3-state Potts model on the trillium lattice, with J₁, J₃ and J₄

The infinite trillium lattice has sites (2,1,−1), (0,0,0), (−1,2,1), (1,−1,2), repeated with periods (4,0,0), (0,4,0) and (0,0,4), with metric R² = x² + y² + z². Each site has one of 3 colours s, and H = Σ J δ(sᵢ, sⱼ), counting each pair once, with couplings labelled by symmetry class.

class | R² | example | pairs per site
1 | 6 | (2,1,−1) to (0,0,0) | 3
3 | 16 | (0,0,0) to (4,0,0) | 3
4 | 22 | (0,0,0) to (−3,3,2) | 3

Bound the ground-state energy per site, E₀, for (J₁, J₃, J₄) = (−5, 5, 1), (6, −1, −1) and (10, −1, 3).

With spatial averages P = ⟨δ(sᵢ, sⱼ)⟩, the energy per site is E = 3J₁P₁ + 3J₃P₃ + 3J₄P₄. An inequality that holds in every state of a small cluster can be averaged over all the cluster's symmetry images. That makes it a linear constraint on these moments in any configuration, periodic or not. Below, a, b, c, … are the values on a cluster's sites, in order, and brackets give the classes of their pairs. Each step adds a constraint that the last optimum violates, and minimizes E again. The steps were picked from a wider search, with the final certificate known.

For (−5, 5, 1), E = −15P₁ + 15P₃ + 3P₄. Term by term, E ≥ −15 at the moments (P₁, P₃, P₄) = (1, 0, 0).
On the triangle a (2,1,−1), b (0,0,0), c (4,0,0) [ab, ac in class 1; bc in 3], weights −1, 1, 1 give ⟨Σ N²⟩ = 3 − 4P₁ + 2P₃ ≥ 1, or L₁ = 1 − 2P₁ + P₃ ≥ 0. Here N is the total weight of the sites of one colour, and 3 integers with a given sum have the least Σ N² when as equal as possible. It was −1 at the last optimum; now linear programming gives E ≥ −15/2 at (1/2, 0, 0).
On the 5-site cluster a (1,3,−2), b (0,0,0), c (4,0,0), d (3,2,1), e (1,3,2) [cd, de in 1; ab, ad, bd, be in a further class 2, with R² = 14; ae, bc in 3; ac, ce in 4], weights 1, 1, 2, −1, 1 give ⟨Σ N²⟩ = 8 − 6P₁ + 6P₃ + 8P₄ ≥ 4+1+1, or L₂ = 1 − 3P₁ + 3P₃ + 4P₄ ≥ 0. It was −1/2; now E ≥ −57/8 at (1/2, 0, 1/8).
On a (1,−1,−2), b (1,3,−2), c (2,1,−1), d (0,0,0), e (4,0,0), with [ab] for δ(a, b), add these lines, whose means follow the arrows:
  −([ac] + [ad] + [cd]) − 2([bc] + [ce]) → −7P₁
  2([ab] + [de]) → 4P₃
  2[be] → 2P₄
Over 3⁵ states the least sum is −3, so L₃ = 3 − 7P₁ + 4P₃ + 2P₄ ≥ 0. It was −1/4; now E ≥ −27/4 at (1/2, 0, 1/4).
The certificate is E + 27/4 = (9/4)L₁ + (3/2)L₃ + (27/4)P₃, in which no term is negative. From above, a search of periodic cells suggests colour 1 where x + y − z ≡ 0, 2 mod 12; colour 2 for 4, 6; otherwise colour 3 (12-site cell). Per cell 18 of 36, 0 of 36 and 9 of 36 pairs are alike, which matches the optimum, so E₀ = −27/4.
Relative to the ordering energy (a uniformly random configuration’s energy minus this one’s), 1 + 27/4 = 31/4, the gap went 106%, 9.7%, 4.8%, 0, and dropping one constraint reopens it to 12% (L₁) or 4.8% (L₃). For general couplings the multipliers are (−6J₁ − 21J₄)/4 on L₁, 3J₄/2 on L₃ and (6J₁ + 12J₃ − 3J₄)/4 on P₃. Varying J₄ alone, the proof holds for 0 ≤ J₄ ≤ 10/7.

For (6, −1, −1), E = 18P₁ − 3P₃ − 3P₄. With L₁ to L₃, E ≥ −6 at (0, 1, 1).
On the tetrahedron a (1,−1,2), b (1,3,2), c (4,0,0), d (0,0,0) [da in 1; ab, cd in 3; bc in 4], one of a = b, b = c, c = d, d ≠ a must fail. Their failure rates obey 2(1 − P₃) + (1 − P₄) + (P₁) ≥ 1, or L₄ = 2 + P₁ − 2P₃ − P₄ ≥ 0. It was −1; now E ≥ −9/2 at (0, 1/2, 1).
On the tetrahedron a (0,0,0), b (4,0,0), c (1,3,2), d (−2,1,−1) [da in 1; ab in 3; bc, cd in 4], one of a = b, b = c, c = d, d ≠ a must fail. Their failure rates obey (1 − P₃) + 2(1 − P₄) + (P₁) ≥ 1, or L₅ = 2 + P₁ − P₃ − 2P₄ ≥ 0. It was −1/2; now E ≥ −4 at (0, 2/3, 2/3).
The certificate is E + 4 = L₄ + L₅ + 16P₁. Take colour 1 where z ≡ 0 mod 3; colour 2 for 2; otherwise colour 3 (12-site cell). Per cell 0 of 36, 24 of 36 and 24 of 36 pairs are alike, which matches the optimum, so E₀ = −4.
Relative to the ordering energy, 4 + 4 = 8, the gap went 25%, 6.3%, 0, and dropping one constraint reopens it to 6.3% (L₄) or 6.3% (L₅). The simpler choice of colour 1 where x ≡ 3 mod 4; colour 2 for 0; otherwise colour 3 (4-site cell) has moments (1/6, 1, 1/6), so the certificate's nonzero terms are L₅ = 5/6 and P₁ = 1/6, and it lies 5/6 + 16·(1/6) = 7/2 above the lower bound.

For (10, −1, 3), E = 30P₁ − 3P₃ + 9P₄. With L₁ to L₅, E ≥ −3 at (0, 1, 0).
On a (1,−1,−2), b (2,1,−1), c (0,0,0), d (−1,2,1), e (3,2,1) [ab, ac, bc, be, cd in 1; bd, ce in 2; de in 3; ad, ae in 4], weights 1, 1, 2, 2, −1 give ⟨Σ N²⟩ = 11 + 16P₁ − 4P₃ + 2P₄ ≥ 4+4+1, or L₆ = 1 + 8P₁ − 2P₃ + P₄ ≥ 0. It was −1; now E ≥ −3/2 at (0, 1/2, 0).
On a (2,1,−1), b (0,0,0), c (4,0,0), d (3,2,1), e (1,3,2), f (2,1,3) [ab, ac, ad, cd, de, df, ef in 1; ae, bd, be, bf, cf in 2; af, bc in 3; ce in 4], weights 1, −1, 2, 1, 1, 1 give ⟨Σ N²⟩ = 9 + 14P₁ − 2P₃ + 4P₄ ≥ 4+4+1, or L₇ = 7P₁ − P₃ + 2P₄ ≥ 0. It was −1/2; now E ≥ 0 at (0, 0, 0).
On a (1,−1,−2), b (2,1,−1), c (0,0,0), d (4,0,0), e (−1,2,1), f (3,2,1), g (2,1,3) [ab, ac, bc, bd, bf, ce, df, fg in 1; ad, be, cf, cg, dg, eg in 2; bg, cd, ef in 3; ae, af in 4; ag, de in a further class 5, with R² = 30], weights 1, 1, 1, 1, 1, 1, −1 give ⟨Σ N²⟩ = 7 + 12P₁ + 2P₃ + 4P₄ ≥ 4+4+1, or L₈ = −1 + 6P₁ + P₃ + 2P₄ ≥ 0. It was −1; now E ≥ 9/13 at (1/13, 7/13, 0).
On the tetrahedron a (−2,1,−1), b (0,0,0), c (−1,2,1), d (1,−1,2) [ab, ac, bc, bd in 1; cd in 2; ad in 4], unit weights give ⟨Σ N²⟩ = 4 + 8P₁ + 2P₄ + 2P₂ ≥ 4+1+1, or −1 + 4P₁ + P₄ + P₂ ≥ 0. On a (0,0,0), b (4,0,0), c (3,2,1), d (1,−1,2), e (1,3,2) [ad, bc, ce in 1; ac, ae, bd, cd in 2; ab, de in 3; be in 4], weights −1, 1, 1, −1, 1 give ⟨Σ N²⟩ = 5 + 6P₁ − 4P₃ + 2P₄ − 8P₂ ≥ 1, or 2 + 3P₁ − 2P₃ + P₄ − 4P₂ ≥ 0. Adding these two with weights 4 and 1 cancels P₂ and leaves L₉ = −2 + 19P₁ − 2P₃ + 5P₄ ≥ 0. It was −21/13; now E ≥ 99/31 at (4/31, 7/31, 0).
On a (1,−1,−2), b (1,3,−2), c (−2,1,−1), d (2,1,−1), e (0,0,0), f (4,0,0), g (−1,2,1), k (3,2,1), l (1,−1,2), add:
  7([ad] + [ae]) + 5([dk] + [eg]) + 4[de] + 2([ce] + [cg] + [df] + [fk]) → 36P₁
  2[gk] − ([cd] + [ef]) − 2([ab] + [al]) → −4P₃
  7([ag] + [ak]) + 2([bf] + [cl]) → 18P₄
  3([dg] + [ek]) + [ac] + [af] − 2([be] + [bg] + [dl] + [kl]) → 0, in class 2
Over 3⁹ states the least sum is 4, so L₁₀ = −2 + 18P₁ − 2P₃ + 9P₄ ≥ 0. It was −4/31; now E ≥ 429/133 at (16/133, 29/133, 4/133).
On a cluster of 9 sites, optimized weights (not listed), checked on all 3⁹ states, give L₁₁ = −6 + 43P₁ − 2P₃ + 13P₄ ≥ 0. It was −116/133; now E ≥ 171/52 at (2/13, 29/52, 1/26).
The certificate is E − 171/52 = (249/208)L₉ + (3/13)L₁₀ + (15/208)L₁₁. Take colour 1 where x ≡ 3 mod 4; colour 2 for 0; otherwise colour 3 (4-site cell). Per cell 2 of 12, 12 of 12 and 2 of 12 pairs are alike, and the moments are (1/6, 1, 1/6), so 171/52 ≤ E₀ ≤ 7/2. The gap, (3/13)·(1/2) + (15/208)·(4/3) = 11/52, comes from L₁₀ = 1/2 and L₁₁ = 4/3. The search did not close it.
Relative to the ordering energy, 12 − 7/2 = 17/2, the gap went 76%, 59%, 41%, 33%, 3.6%, 3.2%, 2.5%, and dropping one constraint widens it to 11% (L₉), 2.9% (L₁₀) or 3.2% (L₁₁).

The searches whose results were kept took 0.7 s.